Weighted cluster bounds for the spinless t–V model on the Lieb lattice at n = 1/2

Spinless fermions move on an infinite two-dimensional lattice with sites A, B and C in each cell. Each cell's bonds, with the far end's cell offset in brackets, are A–B, A–C, B–A(1,0), C–A(0,1). Coordination numbers are 4 for A, and 2 for B and C.

  H = Σ_bonds [−t T_ij + V q_i q_j],

with T_ij = c†_i c_j + h.c. and q_i = n_i − ½. Here t = 1 and V = 1. There are n = 1/2 fermions per site, or 3/2 per cell, and e is the ground-state energy per site. How well do clusters of 2 to 14 sites bound e from below?

Bounds are rounded outwards (lower ones down, upper ones up). Unless stated otherwise, gaps and percentages come from the printed numbers.

Single bonds. First write H as a sum of two-site operators h.
  4 per cell (1 = A, 2 = B): h = −T_12 + q_1 q_2. With N = 0 to 2 fermions the lowest levels are 0.25, −1.25 and 0.25.
The minima add, so e ≥ 4 × (−1.25)/3 ≥ −1.6667.

Upper bounds come from trial states. Uncorrelated sites, filled at random, have energy 0. A Hartree–Fock state in a tripled cell (densities that differ by up to 0.55 on equivalent sites) gives e ≤ −0.7229. Separate strips holding 15/16 of the bonds, in matrix-product states of bond dimension 120, give e ≤ −0.7134. A gap is the distance from a lower bound to −0.7229, relative to the energy 0.7229 gained over the uncorrelated sites.

Anderson's clusters. Averaging a ground state over the lattice's symmetries keeps its energy and gives equivalent terms equal means. The equivalent sites are B ~ C. So if a cluster operator h has the same total coefficient, for each type of term, as one cell of H, then 3e = ⟨h⟩, which is at least the lowest level λ of h over all sectors of particle number. Particle–hole symmetry makes a chemical potential unnecessary. A cluster's means refer to the lowest state of h, or to a mixture if there are several. The table gives the lower bound on e when each total is shared equally, and when the shares are optimized. Sites are named by position, so B10 is site B of cell (1,0).
row | sites | shape | bonds | largest sector | equal weights | optimized | gap | seconds
(a) | A00 B00 C00 | path | 2 | 3 | −1.1241 | −1.1241 | 55% | <0.1
(b) | A00 B00 A10 | path | 2 | 3 | −1.1241 | −1.1241 | 55% | <0.1
(c) | B01 C10 A11 B11 | star | 3 | 6 | −0.9124 | −0.9124 | 26% | <0.1
(d) | A00 B00 C00 A01 | path | 3 | 6 | −1.2055 | −1.1241 | 55% | <0.1
(e) | B01 C10 A11 B11 C11 | star | 4 | 10 | −0.7954 | −0.7954 | 10% | <0.1
(f) | A01 B01 C10 A11 B11 C11 | tree | 5 | 20 | −0.9236 | −0.7903 | 9.3% | <0.1
(g) | B00 B01 A10 B10 C10 A11 B11 | tree | 6 | 35 | −0.8966 | −0.8881 | 23% | <0.1
(h) | A01 B01 A10 C10 A11 B11 C11 | tree | 6 | 35 | −1.0082 | −0.7873 | 8.9% | <0.1
(i) | A00 B00 C00 A01 B01 A10 C10 A11 | 8-ring | 8 | 70 | −0.9644 | −0.9644 | 33% | <0.1
(j) | A01 B01 A10 C10 A11 B11 C11 A12 | tree | 7 | 70 | −1.0646 | −0.7862 | 8.8% | <0.1
(k) | A00 B00 C00 A01 B01 C01 A10 C10 A11 | 8-ring, one dangling site | 9 | 126 | −0.9618 | −0.9044 | 25% | 0.2
(l) | A01 B01 A10 C10 A11 B11 C11 A12 A21 | tree | 8 | 126 | −1.0417 | −0.7855 | 8.7% | 0.1
(m) | A01 B01 C01 A02 B02 C10 A11 B11 C11 A12 | 8-ring, two dangling sites | 10 | 252 | −0.9178 | −0.7872 | 8.9% | 0.4
(n) | A01 B01 C01 A02 B02 C10 A11 B11 C11 A12 B12 C12 | 8-ring, four dangling sites | 12 | 924 | −0.8586 | −0.7781 | 7.6% | 0.8
(o) | A00 B00 C00 A01 B01 C01 A02 B02 A10 C10 A11 B11 C11 A12 | two 8-rings, one dangling site | 15 | 3432 | −0.9103 | −0.7854 | 8.6% | 8
(p) | B01 B02 C10 A11 B11 C11 A12 B12 C12 C20 A21 B21 C21 A22 | 8-ring, six dangling sites | 14 | 3432 | −0.8139 | −0.7749 | 7.2% | 2
With equal weights (d), (f), (g), (h), (i), (j), (k), (l), (m), (n), (o) and (p) each lose to some smaller cluster. Optimized, (f) with 6 sites beats every equal-weight row. At equal size, optimized (j) beats (i), (l) beats (k) and (p) beats (o) despite having fewer bonds.

Number the sites as listed, from 1. Row (d) has bonds 12 13 34. Its optimized weights round to
  h = −0.54 T_12 − 2.13 T_13 − 1.33 T_34 + 1.1 q_1 q_2 + 1.57 q_1 q_3 + 1.33 q_3 q_4.
With 0, 1, 2, … fermions the lowest levels are about 1.00, −2.86, −3.372, −2.86, 1.00. The proved minimum gives e ≥ −3.3723/3 = −1.1241.

Row (f) has bonds 12 24 34 45 46. Its optimized weights round to
  h = −0.08 T_12 − 0.84 T_24 − 3.08(T_34 + T_45 + T_46)/3 − 0.06 q_1 q_2 + 1.89 q_2 q_4 + 2.17(q_3 q_4 + q_4 q_5 + q_4 q_6)/3.
The levels are about 1.00, −2.369, −2.371, −2.31, −2.371, −2.369, 1.00. The proved minimum gives e ≥ −2.3713/3 ≥ −0.7905. A separate certificate, not shown, has less rounded coefficients, and its own minimum over all particle numbers gives −0.7903.

Row (l) has bonds 12 25 34 45 56 57 69 78. In its certificate, h is the sum over rows of the coefficient times the average of the operators.
operators | equal share | mean at equal shares (uncertified) | optimized coefficient, rounded
T_ij, total −4:
  T_12, T_34, T_69, T_78 | 1/2 | 0.87 | −0.14
  T_25, T_45, T_56, T_57 | 1/2 | 0.42 | −3.86
q_i q_j, total 4:
  q_1 q_2, q_3 q_4, q_6 q_9, q_7 q_8 | 1/2 | −0.20 | −0.1
  q_2 q_5, q_4 q_5, q_5 q_6, q_5 q_7 | 1/2 | −0.07 | 4.1
The levels are about 1.00, −2.355, −2.353, −2.352, −2.356, −2.356, −2.352, −2.353, −2.355, 1.00. The proved minimum gives e ≥ −2.3564/3 ≥ −0.7855. Equal weights let ⟨T_12⟩ exceed ⟨T_25⟩ by 0.45, and the optimum brings both to about 0.47.

Reweighting (l) gains 0.2562, or 80% of its gap at equal weights. By the unrounded bounds of separate runs, reweighting only T_ij gives 78% of that gain and only q_i q_j gives 54%.

The gap 0.0626 of (l) splits among the terms of H by the difference of their uncertified means:
term | coefficient per site | mean in the bound | in the best trial state | part of the gap
T_ij | −4/3 | 0.47255 | 0.47295 | −0.0005
q_i q_j | 4/3 | −0.11653 | −0.06927 | 0.0630
These approximate parts add up to 0.0625.

Result: −0.7749 ≤ e ≤ −0.7229, a gap of 7.2%. The lower bound comes from row (p), by a separate certificate that is not shown.